Three strictly correlated electrons in a dot of 15 squares

In the continuous plane, the density ρ is constant on unit squares, listed with their lowest corners: A (1,0) 0.3, B (2,0) 0.3, C (3,0) 0.2, D (0,1) 0.3, E (1,1) 0.3, F (2,1) 0.2, G (3,1) 0.2, H (0,2) 0.2, J (1,2) 0.2, K (2,2) 0.2, L (3,2) 0.1, M (4,2) 0.1, P (1,3) 0.2, Q (2,3) 0.1, R (3,3) 0.1. Pairs at distance d repel with w = 1/√(d² + 1). V is the least mean repulsion of any plan, a joint distribution of the 3 positions with density ρ.

Bounds on V are rounded outwards (lower ones down, upper ones up), and the constant κ is rounded up. Gaps come from the printed numbers.

With ∫rρ = (6.3, 5.3) and ∫r²ρ = 29.600, the mean d² of a pair is at most (29.600 − 67.78/3) ≈ 7.007, which would need a fixed centre of mass. As w is falling and convex in d², V ≥ 1.060.

A plan on cell centres becomes a continuous one, with the same distances, when all particles slide together across their cells. This one gives V ≤ 1.184:
probability | cells | d² | repulsion, rounded
0.2 | AGJ | 5, 4, 5 | 0.408 + 0.447 + 0.408 = 1.263
0.1 | AHL | 5, 8, 9 | 0.408 + 0.333 + 0.316 = 1.057
0.1 | BDK | 5, 4, 5 | 0.408 + 0.447 + 0.408 = 1.263
0.1 | BEQ | 2, 9, 5 | 0.577 + 0.316 + 0.408 = 1.301
0.1 | BHK | 8, 4, 4 | 0.333 + 0.447 + 0.447 = 1.227
0.2 | CEP | 5, 13, 4 | 0.408 + 0.267 + 0.447 = 1.122
0.1 | DFM | 4, 17, 5 | 0.447 + 0.236 + 0.408 = 1.091
0.1 | DFR | 4, 13, 5 | 0.447 + 0.267 + 0.408 = 1.122

For a lower bound, take any plan and round each coordinate up or down at random, independently and without bias, to a mesh of spacing h. That adds a variance of h²/6 on average, so if w″ ≤ κ the repulsion rises by at most κh²/6 for each pair and axis, or κh² in all. Here w″ peaks at d² = 1.5, and κ = 0.203 suffices. Whatever the plan, each cell's weight goes equally to its corners, giving node occupations m. So for any potential u on the nodes, the rounded plan costs at least the mesh bound, Σmu + min(repulsion − Σu), minimized over all their configurations. For h = 1, with an optimal u rounded:
y = 0, x = 1, 2, 3, 4: m = 0.075, 0.15, 0.125, 0.05; u = 0.215, 0.276, 0.236, 0.117
y = 1, x = 0, 1, 2, 3, 4: m = 0.075, 0.225, 0.275, 0.225, 0.1; u = 0.17, 0.376, 0.523, 0.404, 0.198
y = 2, x = 0, 1, 2, 3, 4, 5: m = 0.125, 0.25, 0.225, 0.175, 0.1, 0.025; u = 0.192, 0.418, 0.567, 0.447, 0.2, 0.028
y = 3, x = 0, 1, 2, 3, 4, 5: m = 0.05, 0.15, 0.175, 0.125, 0.075, 0.025; u = 0.119, 0.272, 0.36, 0.281, 0.14, 0
y = 4, x = 1, 2, 3, 4: m = 0.05, 0.075, 0.05, 0.025; u = 0.108, 0.147, 0.113, 0.032
Rounded down, Σmu is 0.978 and the minimum is 0.1220, with particles at (2, 1), (0, 2) and (3, 3).

Finer meshes, with upper bounds from sliding plans across cells of side h (the best of which stands for V in gap/V), give
h | nodes | mesh bound | κh², rounded up | V ≥ | V ≤ | gap/V | time
1 | 25 | 1.100 | 0.203 | 0.897 | 1.184 | 25% | 0.02 s
1/2 | 79 | 1.129 | 0.051 | 1.078 | 1.151 | 6.4% | 0.06 s
1/3 | 163 | 1.134 | 0.023 | 1.111 | 1.145 | 3.0% | 0.4 s
1/4 | 277 | 1.1370 | 0.0127 | 1.1243 | 1.1422 | 1.6% | 1 s

Averages over the finest plan (uncertified):
one electron in | the others' centre | nearest neighbour
A, around (1.5, 0.5) | (2.4, 2.3) | 2.0
B, around (2.5, 0.5) | (1.9, 2.4) | 2.1
C, around (3.5, 0.5) | (1.5, 2.1) | 2.3
D, around (0.5, 1.5) | (2.7, 1.8) | 2.1
E, around (1.5, 1.5) | (2.6, 2.1) | 2.0
F, around (2.5, 1.5) | (1.7, 2.0) | 2.0
G, around (3.5, 1.5) | (1.4, 1.9) | 2.2
H, around (0.5, 2.5) | (2.6, 1.5) | 2.2
J, around (1.5, 2.5) | (2.7, 1.3) | 2.0
K, around (2.5, 2.5) | (1.6, 1.1) | 2.1
L, around (3.5, 2.5) | (1.4, 1.5) | 2.3
M, around (4.5, 2.5) | (1.5, 1.5) | 2.8
P, around (1.5, 3.5) | (2.3, 1.1) | 2.3
Q, around (2.5, 3.5) | (1.9, 1.1) | 2.4
R, around (3.5, 3.5) | (1.8, 1.3) | 2.7